Young-diagram inequalities for the SU(3) J₁–J₄ chain

For each n ∈ ℤ, the site aₙ has three states (colours), P swaps two sites, and

H = Σₙ [2 P(aₙ, aₙ₊₁) − P(aₙ, aₙ₊₄)].

Bound the ground-state energy per site, e, in exact rationals.

Bounds and percentage ranges are rounded outwards (lower ends down, upper ends up), but values after ≈ are rounded to the nearest. The gap and percentages come from the printed bounds.

Averaged over n, let x = ⟨P(aₙ, aₙ₊₁)⟩ and y = ⟨P(aₙ, aₙ₊₄)⟩, so that e = 2x − y. A block here is two groups of sites, with one coupling inside each and one between them. The sum P(A) of all swaps in a group equals Σ(column − row) over the boxes of its Young diagram, which has at most three rows and is written by row lengths. The swaps across are P(A; B) = P(A ∪ B) − P(A) − P(B), and α⊗β → γ gives the diagrams of A, B and A ∪ B. A block's lowest level is a linear inequality on the means, and a linear program combines these.

Single bonds give x ≥ −1 and y ≤ 1, so e ≥ −2 − 1 = −3. Such blocks of three, four, five or six gain nothing in x and y alone.

Bring in the uncoupled p = ⟨P(aₙ, aₙ₊₃)⟩, which must cancel in the end:
- −2P(a₁, a₂; a₅) + P(a₁, a₂) is least for [11]⊗[1] → [21], at −2(0 + 1) + (−1) = −3, tied with [2]⊗[1] → [3], so x − 2y − 2p ≥ −3.
- P(a₁, a₃; a₂, a₄) is least for [11]⊗[2] → [211], at −2 + 1 − 1 = −2, tied with [2]⊗[11] → [211] and [2]⊗[2] → [22], so 3x + p ≥ −2.
Then e = (2/7)(x − 2y − 2p) + (4/7)(3x + p) − (3/7)y ≥ −6/7 − 8/7 − 3/7 = −17/7 ≈ −2.4286. An optimal point is x = −5/7, y = 1, p = 1/7.

All two-group blocks of up to six among nine consecutive sites, with 8 unknowns, stay at −17/7. The uncoupled p was picked with hindsight, by trying subsets of the means in this program's certificate.

From above, take products of antisymmetrized blocks. A swap is −1 inside one, and between blocks its mean is the chance of equal colours. Periods of 1, 2, 3 and 4 sites were searched.
- Single sites, repeated every two sites: give colour 1 to a₁ and colour 2 to a₂. Then x = 0 and y = 1, so e ≤ −1.
- Pairs, repeated every four sites: antisymmetrize a₁a₂ in colours {1, 2} and a₃a₄ in colours {1, 3}. Then x = (−2×1 + 2×1/4)/4 = −3/8 and y = 1/2, so e ≤ −5/4 = −1.25.
- Up to three sites, repeated every three sites: antisymmetrize a₁a₂a₃ in a singlet. Then x = (−2×1 + 1/3)/3 = −5/9 and y = 1/3, so e ≤ −13/9 ≈ −1.4444.

Numerically, weighted clusters of 9 sites certify e ≥ −1.836 (2 s), and a matrix-product state of bond dimension 32 certifies e ≤ −1.692 (3 s). The gap between the rational bounds −17/7 and −13/9 is 0.984, about 49% of the best upper bound's depth below the infinite-temperature energy of 1/3. By the numerical bounds, the rational lower bound's own error is 60 to 75% of that gap.

The matrix-product state has x = −0.479, y = 0.735 and p = 0.176 (uncertified). Its excess over −17/7 is the sum of each inequality's slack times its multiplier:

inequality | slack | multiplier | product
x − 2y − 2p ≥ −3 | 0.699 | 2/7 | 0.200
3x + p ≥ −2 | 0.739 | 4/7 | 0.422
y ≤ 1 | 0.265 | 3/7 | 0.114

These products, from the rounded means, add up to 0.736.